Spectral gap of a quantum graph with 14 vertices and 14 wires

The wires are BD, HJ of length 1; AG, BC, DE, DL, EM of length 2; FI, GH, HN of length 3; AB, AK, EF, FG of length 4. The Hamiltonian is −d²/dx², with ψ continuous and outgoing slopes that add up to zero at each vertex, so λ₁ = 0. Bound the gap λ₂. Does deleting a wire raise it or lower it?

Bounds are rounded outwards (lower ones down, upper ones up). Percentages and ratios come from the printed bounds.

Cutting AK, BC, DL, EM, FI, GH, HJ or HN disconnects the graph, so rearrangement compares it only with an interval of the same length 37 (Nicaise): λ₂ ≥ π²/1369 ≥ 0.00720.

From above, take ψ linear on each wire, with A = 1, B = −5, C = −5, D = −6, E = −6, F = −2, G = 4, H = 10, I = −2, J = 10, K = 2, L = −6, M = −6, N = 12.

wire | ℓ | ∫ψ′² | ∫ψ | ∫ψ²
AB | 4 | 9 | −8 | 28
AG | 2 | 9/2 | 5 | 14
AK | 4 | 1/4 | 6 | 28/3
BC | 2 | 0 | −10 | 50
BD | 1 | 1 | −11/2 | 91/3
DE | 2 | 0 | −12 | 72
DL | 2 | 0 | −12 | 72
EF | 4 | 4 | −16 | 208/3
EM | 2 | 0 | −12 | 72
FG | 4 | 9 | 4 | 16
FI | 3 | 0 | −6 | 12
GH | 3 | 12 | 21 | 156
HJ | 1 | 0 | 10 | 100
HN | 3 | 4/3 | 33 | 364
all | 37 | 493/12 | −5/2 | 1065

With its mean removed, λ₂ ≤ (493/12)/(1065 − (−5/2)²/37) = 18241/472785 ≤ 0.03859.

On all such functions, ∫ψ′² − 0.036∫ψ² has the diagonal (0.88, 1.666, 0.476, 1.94, 1.154, 0.7013, 0.9753, 1.583, 0.2973, 0.988, 0.202, 0.476, 0.476, 0.2973) and the off-diagonals −1.006 for ℓ = 1, −0.512 for ℓ = 2, −0.3513 for ℓ = 3 and −0.274 for ℓ = 4. Of its pivots 0.880, 1.58, 0.310, 0.957, 0.880, 0.616, 0.474, 1.32, 0.023, −0.183, 1.00, 0.319, 0.304, 0.014, one is negative, so these functions' gap exceeds 0.036. The rest of a general ψ vanishes at the vertices, adds its energy without a cross term, and costs at least π²/16. By Cauchy–Schwarz, 1/λ₂ ≤ 1/0.036 + 16/π², so λ₂ ≥ 0.03401. Dividing the wires into equal elements, the same two arguments give:

length | nodes | lower | upper | width/upper | time
1 | 37 | 0.03713 | 0.03728 | 0.40% | 2 ms
1/2 | 74 | 0.037158 | 0.037194 | 0.097% | 4 ms
1/4 | 148 | 0.0371631 | 0.0371720 | 0.024% | 10 ms
1/8 | 296 | 0.0371643 | 0.0371666 | 0.0062% | 70 ms

On a wire of length ℓ, a solution of energy k² is fixed by its end values, which allows an exact count. The number of levels below k² is Σ⌊kℓ/π⌋ plus the number of negative Gaussian pivots of the vertex matrix with diagonal Σ cot kℓ and off-diagonals −1/sin kℓ.

Here every kℓ is below π, so only the pivots count.

k | pivots, A to N | count
0.19278 | 4.52, 8.16, 1.60, 4.90, 4.51, 3.13, 2.34, 6.76, 0.025, −11.0, 2.49, 1.52, 1.45, 2.3×10⁻⁵ | 1
0.19279 | 4.52, 8.16, 1.60, 4.90, 4.51, 3.13, 2.34, 6.76, 0.025, −11.1, 2.49, 1.51, 1.44, −0.00013 | 2

The count alone gives 0.0371641 ≤ λ₂ ≤ 0.0371680, and its lower bound is 5.2 times the first one. The elements' best lower and upper bounds are sharper, so in all 0.0371643 ≤ λ₂ ≤ 0.0371666.

Deleting a wire removes both a connection and some length. The same count is repeated for each wire that lies on a loop.

deleted | trial ψ at its vertices | new λ₂ ≥ | new λ₂ ≤ | change of midpoint
AB | 1, −5 | 0.016829 | 0.016830 | −55%
FG | −2, 4 | 0.016568 | 0.016570 | −55%
EF | −6, −2 | 0.021146 | 0.021147 | −43%
AG | 1, 4 | 0.013321 | 0.013322 | −64%
BD | −5, −6 | 0.017161 | 0.017162 | −54%
DE | −6, −6 | 0.020222 | 0.020223 | −46%

Among these, the largest fall is 64%, for AG.